Choosing N-representability conditions beyond P, Q and G: 10 electrons in 8 orbitals of cyanic acid with its C–O–H angle at 180°

Cyanic acid (CHNO, SMILES OC#N), with its C–O–H angle set to 180°. It lies in the xy plane. Bond lengths in Å: O–C 1.28; C–N 1.14. We keep 10 electrons in 8 localized RHF/6-31G* orbitals, and freeze the other 12. Filled in the mean field: 1 = σ(O–C), 2 = pz(O), 3 = sp(N), 4 = π(C–N), 5 = πz(C–N). Empty: 6 = π*(C–N), 7 = πz*(C–N), 8 = σ*(O–C).

H = Σ h_pq E_pq + ½ Σ (pq|rs)(E_pq E_rs − δ_qr E_ps), where E_pq = a_p†a_q + b_p†b_q, and a and b annihilate up and down electrons. Our bounds are for this finite model, defined by these rounded integrals, with h_pq = h_qp, (pq|rs) = (qp|rs) = (rs|pq) and all others zero. Repulsion integrals under 10 were replaced by their mean field. All energies are in millihartree.
h11 = −5188, h22 = −4080, h33 = −4111, h44 = −4198, h55 = −4207, h66 = −3942, h77 = −3922, h88 = −3939, h13 = −17, h14 = −2, h18 = −78, h25 = −84, h27 = −52, h34 = −1, h38 = −1, h46 = 41, h57 = 34, h68 = −15
(11|11) = 858, (11|22) = 656, (11|33) = 234, (11|44) = 355, (11|55) = 354, (11|66) = 430, (11|77) = 431, (11|88) = 768, (22|22) = 738, (22|33) = 199, (22|44) = 272, (22|55) = 276, (22|66) = 332, (22|77) = 343, (22|88) = 598, (33|33) = 757, (33|44) = 492, (33|55) = 492, (33|66) = 483, (33|77) = 483, (33|88) = 267, (44|44) = 547, (44|55) = 502, (44|66) = 527, (44|77) = 489, (44|88) = 401, (55|55) = 547, (55|66) = 489, (55|77) = 527, (55|88) = 401, (66|66) = 546, (66|77) = 505, (66|88) = 473, (77|77) = 546, (77|88) = 473, (88|88) = 756
(12|12) = 72, (14|14) = 10, (15|15) = 10, (16|16) = 18, (17|17) = 18, (18|18) = 180, (27|27) = 42, (28|28) = 31, (34|34) = 42, (35|35) = 42, (36|36) = 55, (37|37) = 55, (45|45) = 23, (46|46) = 146, (47|47) = 15, (48|48) = 17, (56|56) = 15, (57|57) = 146, (58|58) = 17, (67|67) = 21, (68|68) = 40, (78|78) = 40
(11|13) = 11, (11|18) = 102, (11|25) = 34, (11|27) = −49, (11|38) = 29, (11|46) = 111, (11|57) = 111, (22|13) = 12, (22|18) = 156, (22|25) = 17, (22|27) = −108, (22|38) = 23, (22|46) = 64, (22|57) = 68, (33|18) = −34, (33|25) = −33, (33|27) = 53, (33|38) = −45, (33|46) = −161, (33|57) = −161, (44|18) = −65, (44|27) = 44, (44|38) = −12, (44|46) = −37, (44|57) = −32, (55|18) = −65, (55|25) = −10, (55|27) = 51, (55|38) = −12, (55|46) = −32, (55|57) = −37, (66|18) = −61, (66|27) = 34, (77|18) = −61, (77|27) = 40, (88|18) = 48, (88|25) = 31, (88|27) = −32, (88|38) = 25, (88|46) = 118, (88|57) = 118
(12|15) = 14, (12|28) = 32, (12|58) = −13, (12|78) = −32, (13|18) = 11, (14|16) = 12, (14|48) = −12, (14|68) = −19, (15|17) = 12, (15|58) = −12, (15|78) = −19, (16|48) = −15, (16|68) = −22, (17|28) = −13, (17|58) = −15, (17|78) = −22, (18|27) = −63, (18|46) = −27, (18|57) = −27, (23|37) = 10, (25|46) = 24, (25|57) = 30, (27|46) = −10, (27|57) = −10, (34|36) = −44, (35|37) = −44, (38|46) = 20, (38|57) = 20, (45|67) = 19, (46|57) = 117, (47|56) = 15, (48|68) = 24, (58|78) = 24

How cheaply can we bound the energy E of the lowest singlet to within 0.4? The variational 2-RDM (two-electron reduced density matrix) lower bound, or bootstrap, is a semidefinite program. Its unknowns are the one- and two-body moments (expectation values), and it minimizes ⟨H⟩ under conditions that the true state meets. The moments that it finds, the minimizer, need not be those of any state. They can be taken real, and averaged over spin rotations and the changes of orbitals' signs that leave H unchanged. We start with the sum rules ⟨N⟩ = 10, ⟨E_pq N⟩ = 10⟨E_pq⟩ and ⟨S²⟩ = 0, and with ⟨O†O⟩ ≥ 0 for every O that removes two electrons (the P condition), adds two (Q) or moves one (G). At each step we try further conditions, going on to larger ones, up to a limit, if none gains much. We shortlist them by their results, and from that list keep the cheapest that meets the target, or else the cheapest that gains at least three quarters as much as the best.

For orbital 1, say, α1 = a1†a1, β1 = b1†b1, α1′ = 1 − α1, n1 = E11, m1 = 2 − n1, S1 is its spin, and z1, s1 and d1 project on zero, single and double occupation. A configuration lists the number of electrons in each orbital. The upper bound comes from a trial state, here the lowest singlet eigenvector, at −25285.530. Its main configurations, with their weights rounded down, are 22222000 93.7%, 22211110 1.9%, 22220020 1.3%, 22202200 1.3%, 02222002 0.38%, 11222011 0.24%. Numbers are computed in floating point unless they are called proved. Proved bounds are rounded outwards. Unproved energies and gains can be off by 1 in their last digit, as we round them so that they add up. Working uses the printed numbers, an expectation value given without working uses the unrounded moments, and a 0 may be a small number rounded.

Step 1. P, Q and G give −25293.728, which leaves a gap of 8.198. We show a few of the moments, rounded, in units of 10⁻⁴. We mostly pick ones that differ a lot from the trial state's, or that a test below depends on.
moment | meaning | trial state | minimizer
z1 | σ(O–C) empty | 41 | 58
z3 | sp(N) empty | 27 | 36
m1n6 | holes in σ(O–C) times electrons in π*(C–N) | 14 | 190
n6n8 | electrons in π*(C–N) times electrons in σ*(O–C) | 18 | 172
S3·S8 | spin correlation of sp(N) and σ*(O–C) | −6 | −5
E41E86 | electrons from σ(O–C) to π(C–N) and from π*(C–N) to σ*(O–C) | 102 | 168
E64E75 | electrons from π(C–N) to π*(C–N) and from πz(C–N) to πz*(C–N) | −2686 | −2901
Against the trial state, the minimizer changes the terms of H that move no electrons by +10.61. Among the others, it saves most on moving two electrons from π(C–N) and πz(C–N) to π*(C–N) and πz*(C–N) (−5.11), then a pair from σ(O–C) to σ*(O–C) (−2.55), then two electrons from σ(O–C) and pz(O) to πz*(C–N) and σ*(O–C) (−2.03).
With K = n6 + n7 + n8 electrons excited, ⟨K(K − 1)⟩/⟨K⟩ would be 1 for double excitations alone. It is 1.10 in the trial state and 1.66 in the minimizer, whose excitations come in larger bunches.

Erdahl's T1 condition is ⟨O†O + OO†⟩ ≥ 0 for any sum O of products of three annihilators. The three-body terms cancel. T2 is like T1, but for products of a creator followed by two annihilators. The negative eigenvalues of the whole T1 matrix, over spin orbitals, add up to −929 in those units, with most weight on products of the orbitals 168 (10%), 178 (5%), 446 (4%) and 466 (4%). Those of T2 add up to −7820, led by 4†18 (2%), 6†46 (2%), 6†57 (2%) and 2†45 (2%).

To find the numbered tests, we scan thousands of simple inequalities at the minimizer, and pick a few that it breaks, favouring short ones with a large estimated gain. For contrast, we sometimes add one that it meets.

(1) This tests the amplitude for moving two electrons from σ(O–C) and π*(C–N) to π(C–N) and σ*(O–C) with the T2 operators u = b1†a1a8 and v = b4†a1a6, writing (u,v) for ⟨u†v + vu†⟩.
(u,u) = ⟨α1β1′α8 + α1′β1α8′⟩ = ⟨½ m1 − z1 + ⅔ S1·S8⟩ = ½(147) − 58 + ⅔(−18) = 3.5
(v,v) = ⟨α1β4′α6 + α1′β4α6′⟩ = ⟨½ m1 − ¼ m1m4 − ¼ m1n6 + ¼ m4n6 + ⅓ S1·S4 + ⅓ S1·S6 + ⅓ S4·S6⟩ = ½(147) − ¼(109) − ¼(190) + ¼(944) + ⅓(−5) + ⅓(−2) + ⅓(−147) ≈ 183
(u,v) = ⟨−a8†b4†b1a6⟩ = ⟨−⅓ E41E86 − ⅙ E81E46⟩ = −⅓(168) − ⅙(−45) = −48.5
For O = 4u + v, (O,O) = 16(3.5) + 183 + 8(−48.5) = −149, which is impossible. The trial state gives 111. Mixing in 149/260 ≈ 57% of the trial state would repair it, so alone it can close at most that much of the gap.

(2) An odd number of electrons in σ*(O–C) leaves a net spin. With Y = n8 − 1 and T = 2 S3 + S8, Y + 2Tz is odd, so its square is at least 1, and averaging over rotations gives 3Y² + 4T² ≥ 3.
⟨Y²⟩ = ⟨1 − n8 + 2 d8⟩ = 10000 − 163 + 2(67) = 9971
⟨T²⟩ = ⟨3 s3 + ¾ s8 + 4 S3·S8⟩ = 3(3) + ¾(30) + 4(−5) = 11.5
⟨3Y² + 4T² − 3⟩ = 3(9971) + 4(11.5) − 30000 = −41, which is impossible. The trial state gives 1.

Braces limit O to some orbitals. Three sets in braces give the orbitals for each of O's three factors. Doublet or quartet limits O to that spin. We can ask that a few orbitals have a positive reduced density matrix, with only the electron numbers and spins that the other orbitals can complete. Its higher moments are new unknowns, shared with any other condition on those orbitals.
A condition's cost is its number of Lagrange multipliers: one for an equation or inequality, and r(r + 1)/2 for each spin block with r rows, which makes 6304 for P, Q and G. Its least eigenvalue is that of its matrix at the current minimizer, in the moments' units, with a row for each distinct product of operators. Its gain is the rise in the bound when we add it and solve again. A density matrix has a row for each allowed state. Higher moments are chosen to make the least eigenvalue as large as possible, even where kept conditions share them.
To search for good orbitals for a type of condition, we estimate the gains of many choices, solve with up to three of the most promising, and list the best. Other candidates may just take the orbitals of a numbered test. In all we solve with 21 conditions, and list 12. From a long list like this one we also drop some at random, but never the best of all.
condition | cost | least eigenvalue | gain
(2) alone | 1 | – | 0.033
(1) alone | 1 | – | 0.118
density matrix of {3,8} | 15 | −0.52 | 0.035
T1 on {1,2,8} | 37 | −2.7 | 0.030
T2 on {1,4}†{1}{6,8} | 46 | −16 | 0.147
T2 on {1,3,4}†{1}{1,6,8} | 141 | −16 | 0.293
density matrices of {1,3,8}, {1,4,8} and {3,4,6} | 315 | −1.7 | 0.439
doublet T1 on {1,8}{1,2,4}{2,4,6,8} | 435 | −22 | 0.546
quartet T2 on {1,3,4,8}†{1,4,6,8}{3,4,6,8} | 820 | −26 | 1.188
T1 on {1,3,4,6,8} | 875 | −30 | 0.766
density matrix of {1,4,6,8} | 902 | −0.90 | 1.766
doublet T1 on {1,8}{3,4,8}{1,4,5,6,7,8} | 1225 | −29 | 0.603
We keep the density matrix of {1,4,6,8}, and the gap falls to 6.432.

Step 2.
moment | meaning | trial state | minimizer
z3 | sp(N) empty | 27 | 36
m2m4 | holes in pz(O) times holes in π(C–N) | 10 | 112
m2n6 | holes in pz(O) times electrons in π*(C–N) | 10 | 146
S3·S6 | spin correlation of sp(N) and π*(C–N) | 0 | 4
E64E75 | electrons from π(C–N) to π*(C–N) and from πz(C–N) to πz*(C–N) | −2686 | −2855
⟨K(K − 1)⟩/⟨K⟩ is 1.54, against 1.10 in the trial state.

The negative eigenvalues of T1 add up to −669, led by 268 (10%), 577 (5%), 457 (4%) and 128 (4%). Those of T2 add up to −6140, led by 4†26 (3%), 2†45 (2%), 4†28 (2%) and 5†26 (2%).

(3) The spin of π*(C–N) can couple to sp(N) only while that holds one electron, and S3·S6 is −¾ in a singlet and ¼ in a triplet. So S3·S6 ≤ ¼ s3.
⟨¼ s3 − S3·S6⟩ = ¼(4) − 4 = −3, which is impossible. The trial state gives 2.1.

(4) An orbital that is empty or doubly occupied acts as a spin ½ (Anderson's pseudospin), which adding a pair flips. W = ¼[(n1 − 1)(n3 − 1) + (E13² + E31²)] is a product of the pseudospins of σ(O–C) and sp(N). It is ¼ or −¾ if neither is singly occupied, and otherwise 0. So W ≤ ¼(1 − s1).
⟨¼(1 − s1) − W⟩ = ⟨¼ m3 + ½ z1 − ¼ m1m3 − ½ E31²⟩ = ¼(77) + ½(49) − ¼(81) − ½(14) = 16.5, so it holds. The trial state gives 33.

(5) W = 2 S3·S8 − S3·S6 vanishes unless sp(N) has an unpaired electron. If only orbital 8 has one too, W ≥ −3/2, and if only 6 has, W ≥ −¼. If both have, W is ¼ in the quartet and −¼ ± ½√7 in the doublets. So, rounding down, W ≥ −(13/8) s3.
⟨(13/8) s3 + 2 S3·S8 − S3·S6⟩ = (13/8)(4) + 2(−7) − 4 = −11.5, which is impossible. The trial state gives 1.2.

T2′ extends T2 by letting each of its two squares add its own single annihilators, on any of the same orbitals, to O.
We solve with 28 conditions, and list 12.
condition | cost | least eigenvalue | gain
(5) alone | 1 | – | 0.093
density matrix of {3,6} | 15 | −1.6 | 0.018
density matrices of {1,2,8}, {2,3,8}, {3,4,8} and {3,6,8} | 420 | −0.53 | 0.311
quartet T2 on {1,3,4,8}†{1,4,6,8}{3,4,6,8} | 820 | −14 | 0.488
T1 on {1,2,5,7,8} | 875 | −12 | 0.426
T2 on {4,5,6,7}†{4,5}{4,6,7} | 1200 | −31 | 0.422
quartet T2 on {2,4,5,6,7}†{2,5,6,7,8}{4,5,6,7,8} | 2850 | −28 | 0.720
T2′ on {4,5,6,7} | 2928 | −45 | 0.524
T2 on {2,4,5,6,7}†{2,4,5,7}{4,5,6,7} | 7945 | −43 | 0.926
T2 on {2,4,5,6,7}†{4,5,6,7}{2,4,5,6,7} | 8535 | −44 | 0.942
quartet T2 on {2,3,4,5,6,8}†{1,4,6,7}{2,3,4,5,6,7,8} | 8778 | −26 | 1.660
all of T1 | 15792 | −34 | 1.965
We keep quartet T2 on {2,3,4,5,6,8}†{1,4,6,7}{2,3,4,5,6,7,8}, and the gap falls to 4.772.

Step 3.
moment | meaning | trial state | minimizer
n6 | electrons in π*(C–N) | 545 | 617
m1n8 | holes in σ(O–C) times electrons in σ*(O–C) | 200 | 230
m2n6 | holes in pz(O) times electrons in π*(C–N) | 10 | 78
n7n8 | electrons in πz*(C–N) times electrons in σ*(O–C) | 42 | 120
E64E75 | electrons from π(C–N) to π*(C–N) and from πz(C–N) to πz*(C–N) | −2686 | −2838
⟨K(K − 1)⟩/⟨K⟩ is 1.40, against 1.10 in the trial state.

The negative eigenvalues of T1 add up to −229, led by 277 (9%), 188 (8%), 278 (7%) and 178 (6%). Those of T2 add up to −2912, led by 7†18 (3%), 5†27 (2%), 7†57 (2%) and 3†18 (2%).

(6) This tests the amplitude for moving two electrons from pz(O) and πz*(C–N) to σ(O–C) and σ*(O–C) with the T2′ operators u = E71a8, v = E82a8, w = m1a2 and x = E51a3.
(u,u) = ⟨n8 + ½ m1n7 − ½ m1n8 − ½ n7n8 − 2 S1·S7⟩ = 153 + ½(88) − ½(230) − ½(120) − 2(10) = 2
(v,v) = ⟨n8 − d8 − 2 S2·S8⟩ = 153 − 52 − 2(7) = 87
(w,w) = ⟨m1 + 2 z1⟩ = 133 + 2(47) = 227
(x,x) = ⟨m5 + ½ m1m3 − ½ m1m5 − ½ m3m5 − 2 S1·S5⟩ = 556 + ½(57) − ½(44) − ½(24) − 2(−5) = 560.5
(u,v) = ⟨E82E17⟩ = 16
(u,w) = ⟨½ E82E17⟩ = ½(16) = 8
(u,x) = ⟨−½ E83E57⟩ = −½(136) = −68
(v,w) = ⟨−½ m1n8⟩ = −½(230) = −115
(v,x) = 0
(w,x) = ⟨½ E51E23⟩ = ½(−10) = −5
For O = 8u − 4v − 2w + x, (O,O) = 64(2) + 16(87) + 4(227) + 560.5 − 64(16) − 32(8) + 16(−68) + 16(−115) − 8(0) − 4(−5) = −1199.5, which is impossible. The trial state gives 1274. So alone it can close at most 1199.5/2473.5 ≈ 48% of the gap.

(7) This tests the amplitude for moving two electrons from σ(O–C) and πz*(C–N) to πz(C–N) and σ*(O–C) with the T2 operators u = a7†a1a8, v = b8†b2a8, w = a5†a1a3 and x = b5†a1b1.
(u,u) = ⟨α1α7′α8 + α1′α7α8′⟩ = ⟨½ n8 + ¼ m1n7 − ¼ m1n8 − ¼ n7n8 − ⅓ S1·S7 + ⅓ S1·S8 − ⅓ S7·S8⟩ = 5
(v,v) = ⟨β2α8β8′ + β2′α8′β8⟩ = ⟨½ n8 − d8 − ⅔ S2·S8⟩ = 19
(w,w) = ⟨α1α3α5′ + α1′α3′α5⟩ = ⟨½ m5 + ¼ m1m3 − ¼ m1m5 − ¼ m3m5 + ⅓ S1·S3 − ⅓ S1·S5 − ⅓ S3·S5⟩ = 278
(x,x) = ⟨α1β1β5′ + α1′β1′β5⟩ = ⟨½ m5 + z1 − ½ m1m5⟩ = 303
(u,v) = ⟨a1†b8†b2a7⟩ = ⟨⅙ E12E87 + ⅓ E82E17⟩ = 9
(u,w) = ⟨a5†a8†a7a3⟩ = ⟨⅙ E53E87 − ⅙ E83E57⟩ = −33
(u,x) = ⟨a8†b5†b1a7⟩ = ⟨⅓ E51E87 + ⅙ E81E57⟩ = 39
(v,w) = 0
(v,x) = 0
(w,x) = ⟨a3†b5†b1a5⟩ = ⟨−⅙ E31m5 + ⅓ E35E51⟩ = −3
For O = 7u − 3v + w − x, (O,O) = 49(5) + 9(19) + 278 + 303 − 42(9) + 14(−33) − 14(39) − 6(0) + 6(0) − 2(−3) = −383, which is impossible. The trial state gives 462. So alone it can close at most 383/845 ≈ 45% of the gap.

condition | cost | least eigenvalue | gain
(6) alone | 1 | – | 0.041
(7) alone | 1 | – | 0.070
T2 on {5,7,8}†{1,2}{1,3,8} | 681 | −12 | 0.139
quartet T1 | 1596 | −0.45 | 0.000
density matrices of {1,2,7,8} and {1,5,7,8} | 1804 | −0.43 | 0.761
doublet T1 | 14196 | −15 | 0.846
all of T1 | 15792 | −15 | 0.847
T2′ on {1,3,5,7,8}†{1,2,3,5,8}{1,2,3,5,7,8} | 20428 | −35 | 1.080
We keep doublet T1, and the gap falls to 3.926.

Step 4.
moment | meaning | trial state | minimizer
m3n8 | holes in sp(N) times electrons in σ*(O–C) | 9 | 67
n7n8 | electrons in πz*(C–N) times electrons in σ*(O–C) | 42 | 112
S1·S7 | spin correlation of σ(O–C) and πz*(C–N) | 4 | 10
E75² | a pair from πz(C–N) to πz*(C–N) | −2336 | −2423
E64E75 | electrons from π(C–N) to π*(C–N) and from πz(C–N) to πz*(C–N) | −2686 | −2850
Against the trial state, the minimizer changes the terms of H that move no electrons by +6.96. Among the others, it saves most on moving two electrons from π(C–N) and πz(C–N) to π*(C–N) and πz*(C–N) (−3.66), then a pair from πz(C–N) to πz*(C–N) (−1.27), then a pair from π(C–N) to π*(C–N) (−1.12).
⟨K(K − 1)⟩/⟨K⟩ is 1.31, against 1.10 in the trial state.

The negative eigenvalues of T1 add up to −3, led by 168 (38%), 268 (31%), 267 (16%) and 167 (12%). Those of T2 add up to −1459, led by 7†18 (3%), 7†57 (3%), 4†37 (2%) and 4†46 (2%).

(8) This tests the amplitude for moving two electrons from sp(N) and πz*(C–N) to πz(C–N) and σ*(O–C) with the T2 operators u = E71a8, v = E78a1, w = E51a1 and x = E51a3.
(u,u) = ⟨n8 + ½ m1n7 − ½ m1n8 − ½ n7n8 − 2 S1·S7⟩ = −4, which is already impossible
(v,v) = ⟨n8 + ½ m1n7 − ½ m1n8 − ½ n7n8 − 2 S7·S8⟩ = 32
(w,w) = ⟨½ m5 + z1 − ½ m1m5⟩ = 302
(x,x) = ⟨m5 + ½ m1m3 − ½ m1m5 − ½ m3m5 − 2 S1·S5⟩ = 559
(u,v) = ⟨−½ n8 − ¼ m1n7 + ¼ m1n8 + ¼ n7n8 + S1·S7 − S1·S8 + S7·S8⟩ = 12
(u,w) = ⟨−½ E51E87 − ½ E81E57⟩ = −32
(u,x) = ⟨−½ E83E57⟩ = −65
(v,w) = ⟨½ E51E87⟩ = 65
(v,x) = ⟨−½ E53E87⟩ = 30
(w,x) = ⟨−½ E31m1 + ½ E31m5 − ½ E35E51⟩ = 5
For O = 6u − 2v + w + x, (O,O) = 36(−4) + 4(32) + 302 + 559 − 24(12) + 12(−32) + 12(−65) − 4(65) − 4(30) + 2(5) = −977, which is impossible. The trial state gives 833. So alone it can close at most 977/1810 ≈ 54% of the gap.

A triangle inequality says that the probabilities of an occupation pattern on three spin orbitals and of its opposite have a nonnegative sum.
condition | cost | least eigenvalue | gain
(8) alone | 1 | – | 0.134
T2 on {5,7}†{1}{1,3,8} | 65 | −10 | 0.160
all triangle inequalities | 1120 | 1.4 | 0.000
quartet T1 | 1596 | −0.38 | 0.001
all of T1 | 15792 | −0.38 | 0.001
T2 on {1,2,3,4,5,7,8}†{3,5,7,8}{1,2,3,4,5,7,8} | 47341 | −13 | 0.615
The last addition has cut the gain of all of T1 from 0.847 to 0.001. We keep T2 on {1,2,3,4,5,7,8}†{3,5,7,8}{1,2,3,4,5,7,8}, and the gap falls to 3.311.

Step 5.
moment | meaning | trial state | minimizer
n6 | electrons in π*(C–N) | 545 | 596
m1n6 | holes in σ(O–C) times electrons in π*(C–N) | 14 | 60
n6n8 | electrons in π*(C–N) times electrons in σ*(O–C) | 18 | 77
E64² | a pair from π(C–N) to π*(C–N) | −2348 | −2416
E64E75 | electrons from π(C–N) to π*(C–N) and from πz(C–N) to πz*(C–N) | −2686 | −2874

The whole T1 matrix has hardly any negative part. The negative eigenvalues of T2 add up to −562, led by 4†46 (3%), 6†46 (3%), 4†37 (3%) and 5†37 (3%).

condition | cost | least eigenvalue | gain
T2 on {5,7}†{1}{1,3,8} | 65 | 2.9 | 0.000
all triangle inequalities | 1120 | 1.4 | 0.000
quartet T1 | 1596 | 1.1 | 0.000
T2 on {2,3,4,5,6,7}†{2,3,4,5,6,7,8}{2,3,4,5,6,7,8} | 51366 | −15 | 0.677
We keep T2 on {2,3,4,5,6,7}†{2,3,4,5,6,7,8}{2,3,4,5,6,7,8}, and the gap falls to 2.634.

In one more step we solve with 4 conditions, but the one that we would keep narrows the gap by only 4%. We stop without it.

These five additions cost 122583, and fall short of the target. Leaving out each addition in turn would lose 0.210, 0.085, 0.314, 0.402 and 0.677. For comparison, P, Q and G would leave 4.786 with all of T1 at a cost of 15792, or 0.748 with all of T2′ at a cost of 164856.

For the conditions that we kept, the Lagrange multipliers write H as a constant plus terms with nonnegative expectation values (a sum-of-squares certificate, too long to print). Rounding them and the trial state, checking in exact arithmetic and rounding the result outwards proves −25288.165 ≤ E ≤ −25285.530.
Evaluating the certificate in the trial state shows where the remaining gap is, rounded so as to add up: 0.133 in Q, 0.911 in G, 0.210 in the density matrix of {1,4,6,8}, 0.162 in quartet T2 on {2,3,4,5,6,8}†{1,4,6,7}{2,3,4,5,6,7,8}, 0.215 in doublet T1, 0.403 in T2 on {1,2,3,4,5,7,8}†{3,5,7,8}{1,2,3,4,5,7,8} and 0.600 in T2 on {2,3,4,5,6,7}†{2,3,4,5,6,7,8}{2,3,4,5,6,7,8}. The other condition has under 0.001.